Eight particles with anharmonic springs in two dimensions: the lowest level of each permutation symmetry

Eight particles of equal mass move in the two-dimensional continuum at zero total momentum, with H = Σpᵢ²/2m + Σv(rᵢⱼ) over 28 pairs and v(r) = r² + r⁴. Units are ħ = m = 1. Functions of their positions are sorted by Young diagrams, from the symmetric [8] to the antisymmetric [1,1,1,1,1,1,1,1]. Bound the bottom E of the spectrum for each diagram with at most four rows. Which orderings follow?

Bounds and ranges are rounded outwards (lower ends down, upper ends up); error margins can move even an exact value by one in its last digit. Gaps come from the printed numbers.

Pairs. At zero total momentum H is the sum over pairs of ap² + v with a = 2/8 (Hall–Post), so an even pair is above that operator's lowest even level, and an odd pair above its lowest odd one. These are at least 1.299 and 2.795. On average, even pairs outnumber odd ones by the diagram's content, Σ(column − row).
Stars. H is also half the sum, over each choice of a central particle, of the others moving independently around it in ap² + v with a = 1/7 (Lévy-Leblond). They must fill its levels as if each column of the diagram were one kind of fermion. Let Fₙ be the sum of the lowest n states; labels such as 1p count the levels within a partial wave. A column of length n then contributes [(8 − n)Fₙ + nFₙ₋₁]/2. The lowest states are at or above 0.940 (1s), 2.008 (1p ×2) and 3.177 (1d ×2).
diagram | content | even, odd pairs | pairs: E ≥
[8] | 28 | 28, 0 | 36.37
[7,1] | 20 | 24, 4 | 42.35
[6,2] | 14 | 21, 7 | 46.84
[6,1,1] | 12 | 20, 8 | 48.34
[5,3] | 10 | 19, 9 | 49.83
[5,2,1] | 7 | 17.5, 10.5 | 52.08
[5,1,1,1] | 4 | 16, 12 | 54.32
[4,4] | 8 | 18, 10 | 51.33
[4,3,1] | 4 | 16, 12 | 54.32
[4,2,2] | 2 | 15, 13 | 55.82
[4,2,1,1] | 0 | 14, 14 | 57.31
[3,3,2] | 0 | 14, 14 | 57.31
[3,3,1,1] | −2 | 13, 15 | 58.81
[3,2,2,1] | −4 | 12, 16 | 60.30
[2,2,2,2] | −8 | 10, 18 | 63.30
Stars beat pairs for none of these; for [2,2,2,2] they give 4 F₄ + 4 F₃ ≥ 52.35.

Upper bounds come from one determinant for each column, a product that has exactly that symmetry because the columns fill nested sets of oscillator orbitals, the lowest being exp(−r²/2s), filled in the order x, y, xx, xy, …. With Q quanta, their internal kinetic energy is (Q + 7)/2s, and their potential energy is a sum of Talmi integrals Iₖ, the means of v in the densities r²ᵏ exp(−r²/2s). As v is convex in r², any tangent α + λr² lies below it, and that solvable problem bounds E from the same side (envelope theory). The gap to the best lower bound is relative to the trial state's kinetic energy.
diagram | Q | ⟨V⟩ | s | E ≤ | envelope: E ≥ | gap
[8] | 0 | 28I₀ | 0.164 | 36.56 | 33.10 | 0.89%
[7,1] | 1 | 24I₀ + 4I₁ | 0.16 | 42.62 | 38.46 | 1.1%
[6,2] | 2 | (83/4)I₀ + (13/2)I₁ + (3/4)I₂ | 0.156 | 48.80 | 43.95 | 6.8%
[6,1,1] | 2 | 20I₀ + 8I₁ | 0.157 | 48.65 | 43.95 | 1.1%
[5,3] | 3 | (73/4)I₀ + (15/2)I₁ + (9/4)I₂ | 0.153 | 55.08 | 49.56 | 16%
[5,2,1] | 3 | 17I₀ + 10I₁ + I₂ | 0.154 | 54.85 | 49.56 | 8.5%
[5,1,1,1] | 4 | (31/2)I₀ + (45/4)I₁ − I₂ + (9/4)I₃ | 0.15 | 61.71 | 55.29 | 18%
[4,4] | 4 | (33/2)I₀ + 7I₁ + (9/2)I₂ | 0.15 | 61.48 | 55.29 | 17%
[4,3,1] | 4 | (59/4)I₀ + (21/2)I₁ + (11/4)I₂ | 0.151 | 61.16 | 55.29 | 16%
[4,2,2] | 4 | 14I₀ + 12I₁ + 2I₂ | 0.152 | 61.02 | 55.29 | 14%
[4,2,1,1] | 5 | (209/16)I₀ + (209/16)I₁ − (21/16)I₂ + (51/16)I₃ | 0.147 | 68.11 | 61.12 | 17%
[3,3,2] | 5 | 12I₀ + 12I₁ + 4I₂ | 0.15 | 67.37 | 61.12 | 16%
[3,3,1,1] | 6 | (91/8)I₀ + (107/8)I₁ − (7/8)I₂ + (33/8)I₃ | 0.145 | 74.63 | 67.06 | 17%
[3,2,2,1] | 6 | (83/8)I₀ + (117/8)I₁ − (3/8)I₂ + (27/8)I₃ | 0.146 | 74.33 | 67.06 | 16%
[2,2,2,2] | 8 | (489/64)I₀ + (255/16)I₁ − (37/32)I₂ + (63/16)I₃ + (105/64)I₄ | 0.141 | 88.01 | 79.23 | 17%

What follows. The bounds order 85 of the 105 pairs of diagrams, through chains of these steps: [8] is below [7,1]; [7,1] is below [6,2] and [6,1,1]; [6,2] and [6,1,1] are below [5,3] and [5,2,1]; [5,3] and [5,2,1] are below [5,1,1,1], [4,4], [4,3,1] and [4,2,2]; [5,1,1,1], [4,4] and [4,3,1] are below [3,3,1,1] and [3,2,2,1]; [4,2,2] is below [4,2,1,1], [3,3,2], [3,3,1,1] and [3,2,2,1]; and more. Among them are [6,1,1] < [5,3], [6,1,1] < [4,4] and [5,2,1] < [4,4], where neither diagram comes from the other by moving boxes downwards. The step from [8] to [7,1] costs between 5.79 and 6.25.